Two equal rooms joined by three doors

The hard box 0 < x < 12, 0 < y < 10 has a thin hard wall at x = 6, open for 0 < y < 1, 4 < y < 5 and 6 < y < 9. Bound the lowest levels of the continuum −∇².

Bounds, including those on the lowest level's shift, are rounded outwards (lower ones down, upper ones up). Gaps and the shift come from the printed numbers.

Without the wall, the first levels are 61π²/3600 = 0.1672 and 17π²/450 = 0.372852. With the doors shut, the first is 17π²/450 = 0.372852. At energy E, the mode sin qy with q = mπ/10 has κ = √(q² − E), and with unit value at the wall and zero at both ends, its slope drops there by D = 2κ coth 6κ.

Weinstein's method lowers the levels by relaxing ψ = 0 on the wall to the single condition ∫gψ dy = 0. Take g = 2 on (1.25, 3.75), 8 on (3.75, 4), 9 on (5, 5.25), 5 on (5.25, 5.75), 12 on (5.75, 6), 7 on (9, 9.25) and 1 on (9.25, 10), so that G = ∫g sin qy dy = [2 cos(5q/4) + 6 cos(15q/4) − 8 cos(4q) + 9 cos(5q) − 4 cos(21q/4) + 7 cos(23q/4) − 12 cos(6q) + 7 cos(9q) − 6 cos(37q/4) − cos(10q)]/q. At E = 0.322:

m | κ | D | G | G²/D ≤
1 | 0.47255i | −2.9885 | 13.4851 | −60.84
2 | 0.2698 | 0.5837 | 2.201 | 8.30
3 | 0.7525 | 1.505 | −3.134 | 6.53
4 | 1.121 | 2.242 | 0.610 | 0.17
5 | 1.4647 | 2.929 | 4.544 | 7.05
6 | 1.7975 | 3.595 | −7.419 | 15.32
7 | 2.1246 | 4.249 | 0.979 | 0.23
8 | 2.4484 | 4.897 | 2.774 | 1.58
9 | 2.770 | 5.540 | −0.621 | 0.07
10 | 3.090 | 6.180 | −7.051 | 8.05

The later terms add at most 12.35, for a total of at most −1.19. A negative total means that the constraint removes the one level below E, so λ₁ ≥ 0.322. From above, let ψ solve −∇²ψ = Eψ in each room. Across the doors it is piecewise linear, with 0 at the ends and 0 at 0.5, 3 at 4.5, 5 at 6.5, 6 at 7.5 and 4 at 8.5. Its transform is F = [−6 sin(4q) + 12 sin(9q/2) − 6 sin(5q) − 10 sin(6q) + 9 sin(13q/2) + 3 sin(15q/2) + 6 sin(17q/2) − 8 sin(9q)]/q². At E = 0.332:

m | κ | D | F | F²D ≤
1 | 0.4830155i | −3.8886 | 10.4112 | −421.4
2 | 0.2506 | 0.5533 | −11.079 | 68.0
3 | 0.7458 | 1.492 | 5.494 | 45.1
4 | 1.117 | 2.234 | −0.251 | 0.2
5 | 1.4613 | 2.923 | −3.955 | 45.8
6 | 1.7947 | 3.589 | 5.484 | 108.0
7 | 2.1223 | 4.245 | −1.963 | 16.4
8 | 2.4463 | 4.893 | −1.714 | 14.4
9 | 2.768 | 5.536 | 0.164 | 0.2
10 | 3.0883 | 6.177 | 2.432 | 36.6

The later terms add at most 84.0, for a total of at most −2.7. This has the sign of ∫|∇ψ|² − Eψ², so λ₁ ≤ 0.332. With several functions of each kind the sums become matrices, whose negative eigenvalues count the levels. The first row below starts afresh, with a constant g on each piece of wall and a single hat function in each door, and later rows subdivide these, most finely near the wall's tips. Levels that the first row already fixes to within 0.05% are left out.

functions g, ψ | λ₁ | λ₃ | λ₅ | λ₁'s gap/shift | time
3, 3 | 0.315 to 0.340 | 0.587 to 0.616 | 0.946 to 1.010 | 54% | 0.1 s
13, 10 | 0.3237 to 0.3290 | 0.5978 to 0.6029 | 0.962 to 0.976 | 11% | 0.2 s
26, 23 | 0.3254 to 0.3268 | 0.5995 to 0.6009 | 0.9669 to 0.9703 | 3.0% | 0.3 s
55, 52 | 0.32604 to 0.32616 | 0.6000 to 0.6002 | 0.9682 to 0.9686 | 0.26% | 0.8 s

The shift of λ₁ from the shut room is 0.04669 to 0.04682, and the table divides by the first. This shift is also the splitting from the lowest odd state, since that ignores the doors.